A one-dimensional mixture of two Bose gases and one Fermi gas with contact repulsion

Spinless particles fill an infinite line, with ħ = 1, total density 1 and pair potentials λc δ(x − x′). We bound the ground-state energy per particle, E, at λ = 0.05, 0.1, 0.5 and 10.

Species | Density | Mass | c with A | c with B | c with C
A (boson) | 0.1 | 1 | 3 | 2 | 2
B (boson) | 0.1 | 0.5 | 2 | 3 | 1
C (fermion) | 0.8 | 2 | 2 | 1 | –

Bounds on E and e(γ) are rounded outwards (lower ones down, upper ones up). Gaps come from the printed numbers.

A Lieb–Liniger gas of density n, inverse mass μ and coupling g has the energy density μn³e(γ)/2, with γ = g/(μn). Here e rises from γ at weak coupling to π²/3, and is enclosed from its integral equation, at the unrounded γ. The lowest state of any symmetry is bosonic, so this is a lower bound for any set of species that share μ and g. Split H into such pieces, where the μ's of those that hold a species add to at most its 1/mass, and the g's of those that hold a pair to at most its λc. The pieces' energies add to a lower bound. Like fermions never meet, so their coupling counts as ∞.

λ | Piece | n | μ | g | γ | e(γ) ≥ | Energy
0.05 | ABC | 1 | 0.0048 | 0.05 | 10.4 | 2.3393 | 0.00561
0.05 | AB | 0.2 | 0.993 | 0.05 | 0.252 | 0.20223 | 0.00080
0.05 | AC | 0.9 | 0.0022 | 0.05 | 25.3 | 2.8275 | 0.00227
0.05 | B | 0.1 | 1.0022 | 0.05 | 0.499 | 0.36530 | 0.00018
0.05 | C | 0.8 | 0.493 | ∞ | ∞ | 3.2898 | 0.41520
So E ≥ 0.4240.
0.1 | ABC | 1 | 0.0095 | 0.1 | 10.5 | 2.3466 | 0.01115
0.1 | AB | 0.2 | 0.986 | 0.1 | 0.507 | 0.37032 | 0.00146
0.1 | AC | 0.9 | 0.0045 | 0.1 | 24.7 | 2.8183 | 0.00462
0.1 | B | 0.1 | 1.0045 | 0.1 | 0.996 | 0.63695 | 0.00032
0.1 | C | 0.8 | 0.486 | ∞ | ∞ | 3.2898 | 0.40930
So E ≥ 0.4268.
0.5 | ABC | 1 | 0.044 | 0.5 | 11.4 | 2.398 | 0.0528
0.5 | AB | 0.2 | 0.93 | 0.5 | 2.69 | 1.266 | 0.0047
0.5 | AC | 0.9 | 0.0249 | 0.5 | 22.3 | 2.774 | 0.0252
0.5 | B | 0.1 | 1.026 | 0.5 | 4.87 | 1.747 | 0.0009
0.5 | C | 0.8 | 0.4311 | ∞ | ∞ | 3.289 | 0.3630
So E ≥ 0.446.
10 | ABC | 1 | 0.45 | 10 | 22.2 | 2.773 | 0.6239
10 | AB | 0.2 | 0.5 | 10 | 100 | 3.162 | 0.0063
10 | AC | 0.9 | 0.05 | 10 | 222 | 3.231 | 0.0589
10 | B | 0.1 | 1.05 | 10 | 95.2 | 3.155 | 0.0017
So E ≥ 0.690.

From above, a group of species shares one Lieb–Liniger wavefunction, with μ averaged over its particles and g over its pairs. Groups that overlap are independent, and add the mean field λc n n′ for each two of their species. Separate domains divide the line; n is then the density inside one, and its energy is weighted by its share.

λ | Group | Domain (share) | n | μ | g | γ | e(γ) ≤ | Energy
0.05 | AB | 1 (1) | 0.2 | 1.5 | 0.125 | 0.417 | 0.3137 | 0.00188
0.05 | C | 1 (1) | 0.8 | 0.5 | ∞ | ∞ | 3.290 | 0.42112
Mean field adds 0.01200, so E ≤ 0.4350.
0.1 | AB | 1 (1) | 0.2 | 1.5 | 0.25 | 0.833 | 0.5548 | 0.00333
0.1 | C | 1 (1) | 0.8 | 0.5 | ∞ | ∞ | 3.290 | 0.42112
Mean field adds 0.02400, so E ≤ 0.4485.
0.5 | AB | 1 (1) | 0.2 | 1.5 | 1.25 | 4.17 | 1.619 | 0.0097
0.5 | C | 1 (1) | 0.8 | 0.5 | ∞ | ∞ | 3.290 | 0.4211
Mean field adds 0.1200, so E ≤ 0.551.
10 | A | 1 (0.11) | 10/11 | 1 | 30 | 33.0 | 2.927 | 0.1210
10 | B | 2 (0.14) | 5/7 | 2 | 30 | 21.0 | 2.748 | 0.1402
10 | C | 3 (0.75) | 16/15 | 0.5 | ∞ | ∞ | 3.290 | 0.7487
So E ≤ 1.010.

Method | λ = 0.05 | λ = 0.1 | λ = 0.5 | λ = 10
E ≥, pieces of one species (0.02 s per λ) | 0.4220 | 0.4226 | 0.424 | 0.425
E ≥, pieces of up to two species (0.05 s) | 0.4234 | 0.4253 | 0.439 | 0.574
E ≥, pieces of up to three species (0.07 s) | 0.4240 | 0.4268 | 0.446 | 0.690
E ≤, all independent | 0.4351 | 0.4487 | 0.555 | 3.026
E ≤, one group | 1.1515 | 1.1515 | 1.152 | 1.152
E ≤, all apart | 0.5229 | 0.5636 | 0.715 | 1.010
E ≤, best grouping | 0.4350 | 0.4485 | 0.551 | 1.010
best gap/upper bound | 2.5% | 4.8% | 19% | 32%